Two-electron density-matrix bounds for HAsN, (9e, 8o)

The model geometry is Cs, with these bond lengths in Å: As–N 1.70; As–H 1.55. Angle: H–As–N 96°. H is the Coulomb Hamiltonian of 9 electrons in the 8 natural orbitals of a ²A′ CASSCF/def2-SVP solution, with 16 inner orbitals (12 a′, 4 a″) kept full. This finite model is defined by its integrals in double precision, and its lower bounds say nothing about the continuum.

Orbitals (Cs labels; main atomic weights):
1 (a′): mainly s; As 4s 78%, H 1s 9%
2 (a′): σ(As–N, As–H); As 4p 53%, N 2p 32%
3 (a′): σ(As–N, As–H); As 4p 36%, N 2p 34%
4 (a″): π(As–N); N 2p 53%, As 4p 46%
5 (a′): on N; N 2p 87%, H 1s 9%
6 (a″): π*(As–N); As 4p 53%, N 2p 46%
7 (a′): σ*(As–N); As 4p 56%, N 2p 21%
8 (a′): σ*(As–H); As 4p 38%, H 1s 36%

The determinant Φ with occupations |22221000⟩ and unpaired spins up lies at −2288.7902 hartree. E is H's lowest doublet eigenvalue, in millihartree (mEh) from there, and −E will be called the correlation energy. How closely does each positivity condition bound E, and what does it forbid?

Energy bounds are rounded outwards (lower ones down, upper ones up). The gaps and percentages that follow come from the printed numbers, and are rounded down where marked ≥.

⟨H⟩ is linear in the one- and two-electron density matrices (the moments), so its minimum under conditions that every state obeys is a lower bound, here certified in interval arithmetic. The minimizing moments are called the optimum. With annihilators a, occupations n = a†a and their total N, ⟨B†B⟩ ≥ 0 for any linear combination B of monomials aa (D), a†a† (Q) or a†a (G). For aaa (T1) or a†aa (T2), the three-electron terms cancel in ⟨B†B + BB†⟩ ≥ 0. With S_z = S = 1/2, the sum rules are ⟨X(N↑ − 5)⟩ = ⟨X(N↓ − 4)⟩ = ⟨XS₊⟩ = 0 for X = 1 or a†a. They fix 10 ↑↑, 20 ↑↓ and 6 ↓↓ electron pairs, and 3, 12 and 6 hole pairs. The 1,596 distinct moments fill blocks of these sizes.
operators | A′ | A″
D, Q, ΔS_z = 0 | 40 | 24
D, Q, ΔS_z = ±1 | 16 | 12
G, ΔS_z = 0 | 80 | 48
G, ΔS_z = ±1 | 40 | 24
T1, ΔS_z = ±1/2 | 120 | 104
T1, ΔS_z = ±3/2 | 26 | 30
T2, ΔS_z = ±1/2 | 408 | 328
T2, ΔS_z = ±3/2 | 120 | 104

H couples Φ by V = 148 mEh to a function with occupations |22201200⟩ that lies Δ = 458 above it, so those two alone reach about Δ/2 − √(V² + Δ²/4) = −44. Full CI (1,204 ²A′ functions) gives a state Ψ with the leading weights |22221000⟩ 0.875, |22201200⟩ 0.046, |22211100⟩ 0.017, |22111110⟩ 0.0077, |21211110⟩ 0.0045, |21221001⟩ 0.0036 and occupations 1.992, 1.963, 1.958, 1.858, 1.006, 0.144, 0.042, 0.036. Ψ proves E ≤ −119.779 and is numerically exact, so a lower bound's gap to that is its own slack. Among cheaper upper bounds, CISD (148 functions) gives −109.2, CISDT (504 functions) gives −113.6 and CISDTQ (936 functions) gives −119.43, with excitations counted by orbital occupations.

In the ladder, Pauli caps each spin orbital at one electron. An eigenvalue is the least value of a condition's mean square over B with coefficients of norm 1, and the last column has those below −10⁻⁵ of the next two conditions, at each optimum.
conditions | E ≥ | gap | gap over −E | seconds | eigenvalues
D | −5505 | 5385.221 | 4496% | 1.3 | Q −3.5, G −16
D+Pauli | −4096 | 3976.221 | 3320% | 1.1 | Q −1.0, G −6.6
DQ | −901 | 781.221 | 652% | 1.0 | G −1.6, T1 −0.45
DG | −149.9 | 30.121 | 25% | 1.5 | Q −0.060, T1 −0.050
DQG | −136.67 | 16.891 | 14% | 1.7 | T1 −0.0098, T2 −0.015
DQG+T1 | −127.89 | 8.111 | 6.8% | 3.0 | T2 −0.0065
DQG+T2 | −120.675 | 0.896 | 0.75% | 21 | –
DQG+T1+T2 | −120.675 | 0.896 | 0.75% | 23 | –

D alone lets orbital 1 [mainly s] hold 3.50 electrons, and Pauli closes 26% of the D gap.

The D+Pauli optimum violates Q, for example on orbital 1 [mainly s]. For B = a†₁↑a†₁↓, B†B = (1−n₁↑)(1−n₁↓) = 1 − n₁↑ − n₁↓ + n₁↑n₁↓ has the mean 0.002 in Ψ, but −0.813 in that optimum. In all, Q closes 80% of the D+Pauli gap. Imposing this inequality alone gives E ≥ −4036, or 1.9% of the gain from Q.

The DQ optimum violates G, for example on orbitals 5 [on N], 6 [π*(As–N)] and 8 [σ*(As–H)]. Take B₁ = a†₆↓a₅↓ and B₂ = a†₆↓a₈↓.
rounded mean of | Ψ | DQ
B₁†B₁ = n₅↓(1−n₆↓) = n₅↓ − n₅↓n₆↓ | 0.026 | 0.259
B₂†B₂ = (1−n₆↓)n₈↓ = n₈↓ − n₆↓n₈↓ | 0.013 | −0.015
B₁†B₂ = (1 − n₆↓)a†₅↓a₈↓ | −0.003 | −0.184
The last column's −0.015 for B₂ is already impossible, and the cross term makes it worse. For B = B₁ + 2B₂, ⟨B†B⟩ = 0.259 − 4×0.015 − 4×0.184 = −0.537, against 0.066 in Ψ. In all, G closes 98% of the DQ gap. Imposing this 2×2 block alone gains next to nothing. All of G on these 3 orbitals gives E ≥ −898, or 0.4% of the gain from G.

The DG optimum violates Q, for example on orbitals 1 [mainly s], 4 [π(As–N)] and 6 [π*(As–N)]. Take B₁ = a†₆↑a†₆↓, B₂ = a†₄↑a†₄↓ and B₃ = a†₁↑a†₁↓.
rounded mean of | Ψ | DG
B₁†B₁ = (1−n₆↑)(1−n₆↓) = 1 − n₆↑ − n₆↓ + n₆↑n₆↓ | 0.907 | 0.879
B₂†B₂ = (1−n₄↑)(1−n₄↓) = 1 − n₄↑ − n₄↓ + n₄↑n₄↓ | 0.050 | 0.059
B₃†B₃ = (1−n₁↑)(1−n₁↓) = 1 − n₁↑ − n₁↓ + n₁↑n₁↓ | 0.002 | 0.008
B₁†B₂ = a₆↓a₆↑a†₄↑a†₄↓ = a†₄↑a†₄↓a₆↓a₆↑ | −0.210 | −0.224
B₁†B₃ = a₆↓a₆↑a†₁↑a†₁↓ = a†₁↑a†₁↓a₆↓a₆↑ | −0.027 | −0.094
B₂†B₃ = a₄↓a₄↑a†₁↑a†₁↓ = a†₁↑a†₁↓a₄↓a₄↑ | 0.007 | 0.000
For B = B₁ + 2B₂ + 2B₃, the last column gives ⟨B†B⟩ = 0.879 + 4×0.059 + 4×0.008 − 4×0.224 − 4×0.094 + 8×0.000 = −0.125, against 0.223 in Ψ. In all, Q closes 44% of the DG gap. Imposing this 3×3 block alone gives E ≥ −148.8, or 8.3% of the gain from Q. All of Q on these 3 orbitals gives E ≥ −148.2, or 13% of that gain.

The DQG optimum violates T1, for example on orbitals 2, 3 [σ(As–N, As–H)], 5 [on N] and 8 [σ*(As–H)]. Take B₁ = a₈↑a₃↑a₂↑ and B₂ = a₈↑a₅↑a₂↑ (braces are anticommutators).
rounded mean of | Ψ | DQG
{B₁†, B₁} = n₂↑n₃↑n₈↑ + (1−n₂↑)(1−n₃↑)(1−n₈↑) = 1 − n₂↑ − n₃↑ − n₈↑ + n₂↑n₃↑ + n₂↑n₈↑ + n₃↑n₈↑ | 0.0085 | 0.0037
{B₂†, B₂} = n₂↑n₅↑n₈↑ + (1−n₂↑)(1−n₅↑)(1−n₈↑) | 0.0077 | 0.0036
{B₁†, B₂} = [n₂↑n₈↑ − (1−n₂↑)(1−n₈↑)]a†₃↑a₅↑ = −(1 − n₂↑ − n₈↑)a†₃↑a₅↑ | −0.0052 | −0.0062
In the last column the cross term's size exceeds the Cauchy–Schwarz limit √(0.0037×0.0036) = 0.0036. For B = B₁ + B₂, ⟨B†B + BB†⟩ = 0.0037 + 0.0036 − 2×0.0062 = −0.0051, against 0.0058 in Ψ. In all, T1 closes 52% of the DQG gap. Imposing this 2×2 block alone gives E ≥ −136.62, or 0.6% of the gain from T1. All of T1 on these 4 orbitals gives E ≥ −136.41, or 3.0% of that gain.

The DQG optimum violates T2, for example on orbitals 3 [σ(As–N, As–H)], 4 [π(As–N)], 5 [on N], 6 [π*(As–N)] and 7 [σ*(As–N)]. Take B₁ = a†₃↓a₇↑a₄↑, B₂ = a†₅↓a₇↑a₆↑ and B₃ = a†₇↓a₇↑a₆↑.
rounded mean of | Ψ | DQG
{B₁†, B₁} = (1−n₃↓)n₄↑n₇↑ + n₃↓(1−n₄↑)(1−n₇↑) = n₃↓ − n₃↓n₄↑ − n₃↓n₇↑ + n₄↑n₇↑ | 0.0634 | 0.0745
{B₂†, B₂} = (1−n₅↓)n₆↑n₇↑ + n₅↓(1−n₆↑)(1−n₇↑) | 0.0118 | 0.0109
{B₃†, B₃} = n₆↑n₇↑(1−n₇↓) + (1−n₆↑)(1−n₇↑)n₇↓ | 0.0086 | 0.0014
{B₁†, B₂} = [n₇↑ + (1−n₇↑)]a†₄↑a†₅↓a₆↑a₃↓ = a†₄↑a†₅↓a₆↑a₃↓ | −0.0085 | −0.0128
{B₁†, B₃} = [n₇↑ + (1−n₇↑)]a†₄↑a†₇↓a₆↑a₃↓ = a†₄↑a†₇↓a₆↑a₃↓ | 0.0093 | 0.0122
{B₂†, B₃} = −[n₆↑n₇↑ − (1−n₆↑)(1−n₇↑)]a†₇↓a₅↓ = (1 − n₆↑ − n₇↑)a†₇↓a₅↓ | 0.0026 | 0.0042
For B = B₁ + B₂ − 3B₃, the last column gives ⟨B†B + BB†⟩ = 0.0745 + 0.0109 + 9×0.0014 − 2×0.0128 − 6×0.0122 − 6×0.0042 = −0.0260, against 0.0642 in Ψ. In all, T2 closes 95% of the DQG gap. Imposing this 3×3 block alone gives E ≥ −136.64, or 0.2% of the gain from T2. All of T2 on these 5 orbitals gives E ≥ −136.27, or 2.5% of that gain.

The DQG+T1 optimum violates T2, for example on orbitals 1 [mainly s] and 4 [π(As–N)]. For B = a†₁↑a₄↓a₁↓, {B†, B} = (1−n₁↑)n₁↓n₄↓ + n₁↑(1−n₁↓)(1−n₄↓) = n₁↑ − n₁↑n₁↓ − n₁↑n₄↓ + n₁↓n₄↓ has the mean 0.00118 in Ψ, but −0.00017 in that optimum. In all, T2 closes 89% of the DQG+T1 gap. Imposing this inequality alone gains next to nothing. All of T2 on these 2 orbitals gains next to nothing.

The optima's moments, here and above, are uncertified. In this selection, n with no arrow counts both spins, and S is an orbital's spin.
rounded mean of | Ψ | DQG+T1+T2 | DQG+T1 | DQG | DQ
n₁ | 1.992 | 1.991 | 1.988 | 1.980 | 1.818
n₂ | 1.963 | 1.962 | 1.955 | 1.952 | 1.464
n₃ | 1.958 | 1.957 | 1.953 | 1.951 | 1.468
n₄ | 1.858 | 1.857 | 1.846 | 1.840 | 1.419
n₅ | 1.006 | 1.007 | 1.010 | 1.010 | 1.058
n₆ | 0.144 | 0.146 | 0.161 | 0.174 | 0.729
n₇ | 0.042 | 0.043 | 0.048 | 0.050 | 0.538
n₈ | 0.036 | 0.037 | 0.040 | 0.043 | 0.505
a†₆↑a†₆↓a₄↓a₄↑ | −0.210 | −0.209 | −0.215 | −0.216 | −0.331
a†₇↑a†₇↓a₃↓a₃↑ | −0.056 | −0.057 | −0.064 | −0.072 | −0.082
a†₈↑a†₈↓a₃↓a₃↑ | −0.048 | −0.048 | −0.052 | −0.061 | −0.079
S₄·S₆ | −0.010 | −0.009 | −0.009 | −0.008 | 0.042
S₄·S₅ | −0.009 | −0.009 | −0.010 | −0.014 | −0.023

So −120.675 ≤ E ≤ −119.779. CISD provably holds at least 109.2/136.67 ≥ 79.9% of the correlation energy by DQG, and 109.2/120.675 ≥ 90.4% by DQG+T1+T2.